A ground-state bootstrap for the chain of Heisenberg dimers with Ising links in a field

Each cell n ∈ ℤ has two spins ½, with Pauli matrices (Xₙ, Yₙ, Zₙ) and (X′ₙ, Y′ₙ, Z′ₙ), and

H = Σₙ [XₙX′ₙ + YₙY′ₙ + ZₙZ′ₙ + X′ₙXₙ₊₁ − 0.5 (Zₙ + Z′ₙ)].

Without a trial state, bound ⟨ZₙZ′ₙ⟩ and the energy per cell, e, in every translation-invariant ground state.

Bounds are rounded outwards (lower ones down, upper ones up). Widths and percentages come from the printed bounds.

A ground state is stationary and no local operator A can lower its energy, so ⟨[H, A]⟩ = 0 and ⟨A†[H, A]⟩ ≥ 0. For example,

[H, Xₙ] = 2i(−0.5Yₙ + YₙZ′ₙ − ZₙY′ₙ),
[H, Zₙ] = 2i(−X′ₙ₋₁Yₙ + XₙY′ₙ − YₙX′ₙ),
[H, X′ₙ] = 2i(−0.5Y′ₙ − YₙZ′ₙ + ZₙY′ₙ),
[H, Z′ₙ] = 2i(−XₙY′ₙ + YₙX′ₙ − Y′ₙXₙ₊₁).

A semidefinite program over locally translation-invariant density matrices on four spins (ordered 1, 1′, 2, …) gives only ⟨ZₙZ′ₙ⟩ ≤ 1. Each line adds one equation, or the real part of one inequality, rescaled and with its strings translated to the origin. It was picked for its gain and brevity, from up to 12 violated ones tried at that step. Its value at the previous optimum and the program's new bound follow.
- A = 2X₁ − X′₁ + iZ₁Y′₁: ⟨3Z₁ + Z′₁ + 6X₁X′₁ − 10Y₁Y′₁ − 10Z₁Z′₁ − 2X′₁X₂⟩ ≥ 6 (was −10.00), and still ⟨ZₙZ′ₙ⟩ ≤ 1.
- A = Y₁ − Y′₁ − 2iZ₁X′₁: ⟨5Z₁ + 5Z′₁ − 16X₁X′₁ + 16Y₁Y′₁ − 16Z₁Z′₁ − 12X′₁X₂ − 8X′₁X′₂⟩ ≥ 16 (was −43.95), and now ⟨ZₙZ′ₙ⟩ ≤ −0.165.
- A = Y′₁Y₂ + 3Z′₁Z₂: ⟨Z₁ + Z′₁ − 40X₁X′₁ − 36Y₁Y′₁ − 4Z₁Z′₁ + 12X₁X₂ + 12X′₁X′₂⟩ ≥ 0 (was −44.29), and now ⟨ZₙZ′ₙ⟩ ≤ −0.192.
- A = 2Z′₁ + iX₁Y′₁ − iY₁X′₁: ⟨4X₁X′₁ + 4Y₁Y′₁ − 4Z₁Z′₁ + 3X′₁X₂ + 2X₁X₂⟩ ≤ −4 (was −1.49), and now ⟨ZₙZ′ₙ⟩ ≤ −0.244.

Starting afresh from e ≤ 2.323:
- A = Y₁ − Y′₁ + iX₁Z′₁: ⟨2Z₁ + 3Z′₁ − 10X₁X′₁ + 8Y₁Y′₁ − 10Z₁Z′₁ − 6X′₁X₂ − 4X₁X₂⟩ ≥ 8 (was −20.85), and now e ≤ 1.120.
- A = X₁ − X′₁ + iZ₁Y′₁: ⟨3Z₁ + 2Z′₁ + 8X₁X′₁ − 10Y₁Y′₁ − 10Z₁Z′₁ − 4X′₁X₂⟩ ≥ 8 (was −19.56), and now e ≤ 1.001.
- A = 2Z₁ − iX₁Y′₁ + iY₁X′₁: ⟨4X₁X′₁ + 4Y₁Y′₁ − 4Z₁Z′₁ + 3X′₁X₂ + 2X′₁X′₂⟩ ≤ −4 (was 12.00), and now e ≤ −1.981.
The short conditions tried left ⟨ZₙZ′ₙ⟩ ≥ −1 almost or wholly unchanged.

The state may be averaged over complex conjugation and over the Pauli strings that commute with H, which settles many equations. With the remaining ones that fit the window (for single strings A within it), and the inequalities of all A on k adjacent spins, the bounds are as follows. Widths are those of e, relative to the estimate |e| ≈ 3.13165 from the trial state below.

spins | k | equations | ⟨ZₙZ′ₙ⟩ | e | width / |e| | time
3 | 1 | 1 | −1 to 0.632 | −3.250 to −0.249 | 96% | 0.09 s
4 | 2 | 12 | −1 to −0.852 | −3.243 to −2.999 | 7.8% | 0.2 s
5 | 3 | 32 | −0.961 to −0.899 | −3.162 to −3.099 | 2.0% | 2 s
6 | 3 | 240 | −0.961 to −0.899 | −3.162 to −3.099 | 2.0% | 18 s

A matrix-product state of bond dimension 16 has ⟨ZₙZ′ₙ⟩ = −0.9266 and proves e ≤ −3.13165. On five spins:

conditions | ⟨ZₙZ′ₙ⟩
equations only | −0.961 to 0.902
equations, k = 1 | −0.961 to 0.531
equations, k = 2 | −0.961 to −0.898
equations, k = 3 | −0.961 to −0.899
e ≤ −3.13165 only | −0.967 to −0.798
equations, k = 3, e ≤ −3.13165 | −0.934 to −0.899

The interval from commutators, of width 0.062, is 2.7 times narrower than the one from the trial energy, of width 0.169. On five spins positivity alone gives e ≥ −3.162, and commutators add nothing to these digits. Without a trial state, the best bounds are −0.961 ≤ ⟨ZₙZ′ₙ⟩ ≤ −0.899 and −3.162 ≤ e ≤ −3.099. They come from the first table's row for six spins. The programs' certificates are not printed.